Bounds on the spin states of a ligand-centred triangle of ions of spin 1, 1/2 and 1/2, with a hole

The cluster has six orbitals and seven electrons, with model parameters in eV:
- ion A: orbitals d₁ and d₂ at ε = 0; U = 3, J = 0.5
- ions B and C: orbital d₁ at ε = 2; U = 3
- ligand L: orbitals x and y at ε = −6; U = 4, J = 1.2
Each atom has Σ εᵢnᵢ + U Σ nᵢ↑nᵢ↓, plus Kanamori's (U − 5J/2)nᵢnⱼ − 2J Sᵢ·Sⱼ + J(c†ᵢ↑c†ᵢ↓cⱼ↓cⱼ↑ + h.c.) for each pair of its orbitals. The hopping −t Σσ (c†ᵢσ cⱼσ + h.c.) has t = 1 for A(d₁)–L(x); t = −0.5 for B(d₁)–L(x) and C(d₁)–L(x); t = 0.87 for B(d₁)–L(y); t = −0.87 for C(d₁)–L(y).

E(S) is this finite model's lowest energy with total spin S, measured from −8.5 eV, the rounded minimum without hopping. Which spin is lowest, and how much of the Hilbert space does a proof need?

Bounds are rounded outwards (lower ones down, upper ones up, after a tiny safety margin that can shift even round values). Unless stated otherwise, differences and percentages come from the printed numbers.

Write n(s) for an atom with n electrons and spin s. The atomic multiplets used below are
- A: 1(1/2) at 0; 2(1) at 1.5; 2(0) at 2.5; 3(1/2) at 6.5
- B and C: 0(0) at 0; 1(1/2) at 2; 2(0) at 7
- L: 2(1) at −11.6; 2(0) at −9.2; 3(1/2) at −12; 4(0) at −12

Sort the states of spin S into classes by the multiplet on each atom, merging classes that differ by a symmetry of the bond pattern. If a state's parts have lengths xₖ, then ⟨H⟩ ≥ Σ fₖxₖ² − 2Σ τₖₗxₖxₗ, where fₖ is class k's atomic energy and τₖₗ, for l < k, is the norm of the hopping between two classes. So this comparison matrix's lowest eigenvalue bounds E(S) from below. H also conserves the parity of the electron count in each of {A(d₁), B(d₁), C(d₁), L(x), L(y)} and A(d₂), so each parity sector can have its own matrix, and E(S) is at least the least of their bounds. Numerically a lowest state lies in (even, odd) for S = 1/2 and 3/2. There the matrix has 30 classes for S = 1/2 and 18 classes for S = 3/2, of which the table lists the main ones.

class | A B C L | f | τ to earlier rows, S = 1/2 | τ to earlier rows, S = 3/2 | x² at the bound, S = 1/2 | true weight
1 | 2(1) 1(1/2) 0(0) 4(0) | 0 | – | – | 0.379 | 0.619
2 | 1(1/2) 1(1/2) 1(1/2) 4(0) | 0.5 | – | – | 0.158 | 0.058
3 | 2(0) 1(1/2) 0(0) 4(0) | 1 | – | no such state | 0.032 | 0.0009
4 | 2(1) 1(1/2) 1(1/2) 3(1/2) | 2 | 1.59 to 1, 1.22 to 2 | 1.59 to 1, 1.22 to 2 | 0.260 | 0.240
5 | 2(0) 1(1/2) 1(1/2) 3(1/2) | 3 | 0.707 to 2, 1.59 to 3 | 0.707 to 2 | 0.029 | 0.003
6 | 3(1/2) 0(0) 0(0) 4(0) | 3 | – | no such state | 0.006 | 0.002
7 | 1(1/2) 2(0) 0(0) 4(0) | 3.5 | – | no such state | 0.006 | 0.002
8 | 2(1) 2(0) 0(0) 3(1/2) | 5 | 1.00 to 1, 1.22 to 7 | 1.00 to 1 | 0.021 | 0.024
9 | 3(1/2) 1(1/2) 0(0) 3(1/2) | 5 | 1.00 to 1, 1.00 to 3, 2.01 to 6 | 1.00 to 1 | 0.039 | 0.025
10 | 1(1/2) 2(0) 1(1/2) 3(1/2) | 5.5 | 1.42 to 2, 1.42 to 7 | 1.42 to 2 | 0.019 | 0.005
11 | 2(1) 2(0) 1(1/2) 2(1) | 7.4 | 1.23 to 4, 1.23 to 8, 1.22 to 10 | 1.23 to 4, 1.23 to 8, 1.00 to 10 | 0.013 | 0.006
12 | 3(1/2) 1(1/2) 1(1/2) 2(1) | 7.4 | 1.00 to 4, 0.866 to 5, 1.74 to 9 | 1.00 to 4, 0.866 to 5, 1.42 to 9 | 0.013 | 0.006
13 | 2(1) 2(0) 1(1/2) 2(0) | 9.8 | 1.23 to 4, 0.710 to 8, 0.707 to 10 | 1.23 to 4, 0.710 to 8, 0.707 to 10 | 0.006 | 0.004
14 | 3(1/2) 1(1/2) 1(1/2) 2(0) | 9.8 | 0.866 to 4, 0.500 to 5, 1.00 to 9 | 0.866 to 4, 0.500 to 5, 1.00 to 9 | 0.004 | 0.001
the rest | … | … | … | … | 0.015 | 0.004

With their entries unrounded, the whole matrices' lowest eigenvalues are at least −1.873 and −1.722. Next, keep all states below a cut in f. Alone they give an upper bound. Keeping their coupling to the rest, whose own block is replaced by floors from its comparison matrix, gives a lower bound. For S = 1/2 the cuts keep 6, 18, 74, 116 and 172 of 210 states. The last row is a verified diagonalization, and the others took 0.6 s in all.

method | E(1/2) | E(3/2)
classes by charge alone | ≥ −1.921 | ≥ −1.740
classes by multiplet | ≥ −1.984 | ≥ −1.761
classes by multiplet and parity | ≥ −1.873 | ≥ −1.722
cut at 1 eV | [−1.873, 0.001] | [−1.717, 0.001]
cut at 3 eV | [−1.836, −0.914] | [−1.533, −0.876]
cut at 6 eV | [−1.478, −1.176] | [−1.313, −1.132]
cut at 10 eV | [−1.373, −1.309] | [−1.276, −1.239]
cut at 16 eV | [−1.360, −1.350] | [−1.275, −1.270]
all states | [−1.3584, −1.3583] | [−1.2745, −1.2744]

For S = 1/2 the multiplet bound in the sector shown misses the last row's upper end by 0.5147 eV, or 38% of |E(1/2)|, which measures the gain from hopping. Making the true state's couplings between classes all negative accounts for <0.1% of the unrounded slack; that part is interference around loops of classes. Finer classes needn't help: for S = 1/2 and 3/2, splitting the charge classes by multiplet lowers the bound. The ground state is a doublet, as the same diagonalization puts the spins not shown at or above 1.73 eV, and the quartet is 83.8 to 84.0 meV higher. Given its upper bound, the rows down to the cut at 6 eV already exclude the other spin shown.

With every hopping scaled, the bound by multiplet and parity and a numerical eigenvector give these brackets.

factor | E(1/2) | E(3/2) | width/|E(1/2)|
0.25 | [−0.1094, −0.1018] | [−0.1087, −0.1010] | 7.5%
0.5 | [−0.472, −0.387] | [−0.459, −0.377] | 22%
1.5 | [−3.873, −2.692] | [−3.406, −2.442] | 44%
2 | [−6.231, −4.289] | [−5.341, −3.775] | 45%